Rydberg blockade on a 23-site patch of the honeycomb lattice, at detuning Δ = 6

23 atoms sit on a triangular grid of spacing 1 (dots are empty):
   1   2   .   .   .   .   .
 .   .   3   4   .   .   .
   5   6   .   7   8   .   9
10   .  11  12   .  13  14
  15  16   .  17  18   .  19
 .   .  20  21   .   .   .
  22  23   .   .   .   .   .
A radius of 2.3 blockades 85 pairs. No such pair may be doubly excited. In units of half the Rabi frequency, H = −Σ σˣᵢ − Δk on the allowed configurations, where k counts excited atoms and Δ = 6. Bound the lowest energy E₀.

Bounds, including those on Hψ/ψ, ⟨k⟩ and the cliques' levels, are rounded outwards (lower ones down, upper ones up). Widths come from the printed bounds.

Keeping the blockade only inside the cliques {1,2,3,5,6}, {4,7,8,12}, {9,13,14,19}, {10,11}, {15,16,20,22,23}, {17,18,21} enlarges the space, which can only lower the energy. Each clique is then a superatom whose drive grows as √size, with lowest level −(6 + √(36 + 4×5))/2 > −6.742, −(6 + √(36 + 4×4))/2 > −6.606, −(6 + √(36 + 4×3))/2 > −6.465 and −(6 + √(36 + 4×2))/2 > −6.317, so E₀ ≥ −2×6.742 − 2×6.606 − 6.465 − 6.317 = −39.478.

Off-diagonal elements are ≤ 0, so E₀ ≥ min Hψ/ψ for any ψ > 0 (Barta). The N(k) configurations with k excitations leave at most F(k) atoms free to be excited. Take ψ = 1.65ᵏ. Then Hψ/ψ (last column) is lowest for an excited set that leaves the most free:
k | N | such a set | its free atoms | F | −k/1.65 − 6k − 1.65F ≥
0 | 1 | {} | {1…23} | 23 | −37.95
1 | 23 | {1} | {4,7…23} | 18 | −36.31
2 | 168 | {1,10} | {4,7,8,9,12,13,14,17…23} | 14 | −36.32
3 | 479 | {1,10,22} | {4,7,8,9,12,13,14,17,18,19,21} | 11 | −37.97
4 | 519 | {1,4,10,22} | {9,13,14,17,18,19,21} | 7 | −37.98
5 | 201 | {1,4,10,21,22} | {9,13,14,19} | 4 | −39.64
6 | 22 | {1,4,9,10,17,22} | {} | 0 | −39.64
So this ψ gives E₀ ≥ −39.64. From above, ψ = 8.8ᵏ weights the rows by N×77.44ᵏ, mostly k = 5 (10.5%) and k = 6 (89.1%). The unrounded weights give ⟨k⟩ ≥ 5.8877, so E₀ ≤ −(6 + 2/8.8)⟨k⟩ ≤ −36.66.

Now let ψ be any function of k. Barta gives E₀ ≥ −39.5 if every ratio r(k) = ψ(k+1)/ψ(k) has F(k)r(k) ≤ 39.5 − 6k − k/r(k−1). Rounding each down:
  r(0) = 39.5/23 → 1.717
  r(1) = (39.5 − 6 − 1/1.717)/18 → 1.828
  r(2) = (39.5 − 12 − 2/1.828)/14 → 1.886
  r(3) = (39.5 − 18 − 3/1.886)/11 → 1.809
  r(4) = (39.5 − 24 − 4/1.809)/7 → 1.898
  r(5) = (39.5 − 30 − 5/1.898)/4 → 1.716
and finally 39.5 − 36 − 6/1.716 ≈ 0.0035 ≥ 0. This is a tridiagonal eigenproblem with squared off-diagonals (k+1)F(k) = 23, 36, 42, 44, 35, 24. Rayleigh's upper bound replaces F(k) by its mean (k+1)N(k+1)/N(k), giving 23, 2²×168/23 ≈ 29.2, 3²×479/168 ≈ 25.7, 4²×519/479 ≈ 17.3, 5²×201/519 ≈ 9.68, 6²×22/201 ≈ 3.94.

Or each excited atom brings its own factor:
atoms | neighbours | factor | true occupation ≈
1, 22 | 1: {2,3,5,6} | 2.79 | 0.91
9, 19 | 9: {8,13,14,19} | 1.94 | 0.33
2, 23 | 2: {1,3,4,5,6} | 1.79 | 0.05
10 | 10: {5,6,11,15,16} | 5.42 | 0.97
14 | 14: {8,9,13,18,19} | 1.94 | 0.21
4, 21 | 4: {2,3,6,7,8,11,12} | 2.76 | 0.70
3, 20 | 3: {1,2,4,5,6,7,11,12} | 1.78 | 0.005
5, 15 | 5: {1,2,3,6,10,11,15,16} | 0.15 | <0.0001
8, 18 | 8: {4,7,9,12,13,14,17,18} | 1.77 | 0.05
13 | 13: {7,8,9,12,14,17,18,19} | 1.09 | 0.06
7, 17 | 7: {3,4,6,8,11,12,13,17,18} | 1.76 | 0.21
6, 16 | 6: {1…5,7,10,11,12,15,16} | 0.15 | <0.0001
11 | 11: {3…7,10,12,15,16,17,20,21} | 0.16 | <0.0001
12 | 12: {3,4,6,7,8,11,13,16,17,18,20,21} | 0.15 | <0.0001
Of the 1413 configurations, none is worse than the first of these three:
  {2,7,14,15,21} excited, none free: −30 − 1/1.79 − 1/1.76 − 1/1.94 − 1/0.15 − 1/2.76 ≥ −38.672
  {2,7,9,15,21} excited, none free: −30 − 1/1.79 − 1/1.76 − 1/1.94 − 1/0.15 − 1/2.76 ≥ −38.672
  {4,5,9,18,20} excited, none free: −30 − 1/2.76 − 1/0.15 − 1/1.94 − 1/1.77 − 1/1.78 ≥ −38.672
So E₀ ≥ −38.672, against −39.64 with one factor.

Barta's and Rayleigh's bounds, each optimized separately, with parameters counted after symmetry and widths relative to the 1.6363 that driving provably gains below −36:
  ψ(k), from the two tridiagonal eigenvalues (6 parameters): [−39.4971, −36.6740], 173%
  a factor per excited atom (14 parameters): [−38.5467, −37.5681], 60%
  × a function of k (19 parameters): [−38.4441, −37.5684], 54%
  × a factor per free atom (30 parameters, 0.4 s): [−37.7243, −37.6271], 5.9%
  × pair factors at distance 2 in the blockade graph (74 parameters, 1 s): [−37.6951, −37.6289], 4.0%
  eigenvector (all 1413 configurations): [−37.6364, −37.6363]

Eigenvectors also give E₀ ≥ −36.2011 at Δ = 5.75 and −39.0764 at 6.25. By concavity in Δ, the ground state's ⟨k⟩ lies between 4(37.6363 − 36.2011) = 5.7408 and 4(39.0764 − 37.6363) = 5.7604. So a measurement finds one of the 22 maximum independent sets with probability ≥ ⟨k⟩ − 5 ≥ 0.7408 (numerically 0.78).